Random pinning in a harmonic fluorite lattice: the zero-point energy

Atoms of mass 1 (A) and 1/4 (B) on the infinite fluorite lattice (fcc A sites, bonded to B sites in all the tetrahedral holes) have one displacement x each. An A site (1/3 of all) has 8 neighbours, and a B site has 4 neighbours. A bond costs ½K(x_i − x_j)², with K = 1, and each site has a tether 2x². Independently, with probability 1/5, each tether has its stiffness multiplied by 4.
Bound the quantum ground-state energy per atom, e, with ħ = 1.

Bounds and ranges, including those in percent, are rounded outwards (lower ends down, upper ends up). Gaps and other percentages come from the printed bounds.

Let ξ = 1 or 4 be the factor on a tether's stiffness, so that ξ_k = ⟨ξᵏ⟩ = 1.6, 4, 13.6, 52. With D the force-constant matrix in mass-weighted coordinates, e = ½ tr √D per atom. This is 2.447298 to 2.447299 if every ξ = 1, and 3.793484 to 3.793485 if every ξ = 4. It is jointly concave in the ξ's and, as a trace norm, jointly convex in their square roots. By Jensen's inequality, the uniform crystal with ξ = 1.6 gives e ≤ 2.7715, and that with ξ = 1.44 = ⟨√ξ⟩² gives e ≥ 2.6890. Raising one ξ lowers D^(−1/2), and with it the slope of e in any other, so e is also concave in the probability. Two pure domains thus give e ≥ 4/5 × 2.447298 + 1/5 × 3.793484 ≥ 2.7165.

At most μ₀ = 1 mode per atom can have ω > 0. The moments μ_k = tr Dᵏ per atom are sums over closed walks on the atoms. Staying has the weight (8 + 4ξ)/m on A and (4 + 4ξ)/m on B, and stepping along a bond −K/m. Using one tether j times brings a factor ξ_j:
μ₁ = 40/3 + 12ξ₁ = 488/15
μ₂ = 640/3 + (1088/3)ξ₁ + 176ξ₂ = 1497.6
μ₃ = 11008/3 + 9088ξ₁ + 8320ξ₂ + 2752ξ₃ = 266752/3
μ₄ = 196096/3 + (630784/3)ξ₁ + (827392/3)ξ₂ + (8192/3)ξ₁² + (526336/3)ξ₃ + 43776ξ₄ = 6174371.84

Now 2e sums ω over the modes, and μ_k sums ω²ᵏ. By Hölder's inequality, e ≤ ½√(μ₀μ₁) ≤ 2.8519 and e ≥ ½√(μ₁³/μ₂) ≥ 2.3975. Polynomials that are nonnegative for ω ≥ 0 and have no odd power beyond ω, summed over the modes, do better:
(ω − 5)²(ω − 8)²(ω² + 26ω + 209) = ω⁶ − 218ω⁴ + 26601ω² − 175760ω + 334400 ≥ 0, so 351520e ≤ 334400μ₀ + 26601μ₁ − 218μ₂ + μ₃, or e ≤ 2.7375.
ω(ω − 5)²(ω − 9)²(241ω³ + 6748ω² + 66901ω + 246960) = 241ω⁸ − 53117ω⁶ + 4204351ω⁴ − 175695075ω² + 500094000ω ≥ 0, so 1000188000e ≥ 175695075μ₁ − 4204351μ₂ + 53117μ₃ − 241μ₄, or e ≥ 2.6540.

Such polynomials with n double roots need the moments up to μ_2n, and the best roots are Gauss nodes. The moments are exact, from an expansion in the fluctuations of ξ with the listed number of terms.
n | μ_2n/μ_(2n−1) | terms | e ≥ | e ≤ | gap/upper bound | seconds from n − 1 to n
2 | 69.4 | 74 | 2.656 | 2.736 | 2.9% | 0.003
3 | 78.1 | 290 | 2.7142 | 2.7176 | 0.13% | 0.005
4 | 79.9 | 1116 | 2.71679 | 2.71720 | 0.015% | 0.01
5 | 80.2 | 4144 | 2.717042 | 2.717179 | 0.0050% | 0.03
6 | 80.2 | 15108 | 2.717137 | 2.717171 | 0.0013% | 0.09
7 | 80.2 | 55142 | 2.717167 | 2.717169 | 0.000074% | 0.4
In all, 2.717167 ≤ e ≤ 2.717169.

The random mixture lies 0.023% to 0.024% above two pure domains. At other probabilities, with n = 9:
probability | μ₁ | μ₂ | e ≥ | e ≤ | excess over domains
0.1 | 434/15 | 1124.8 | 2.582275 | 2.582276 | 0.013% to 0.014%
0.25 | 103/3 | 1684 | 2.784583 | 2.784585 | 0.026% to 0.027%
0.5 | 130/3 | 2616 | 3.121361 | 3.121362 | 0.031% to 0.032%
0.75 | 157/3 | 3548 | 3.457655 | 3.457656 | 0.020% to 0.021%
0.9 | 866/15 | 4107.2 | 3.659207 | 3.659208 | 0.009% to 0.010%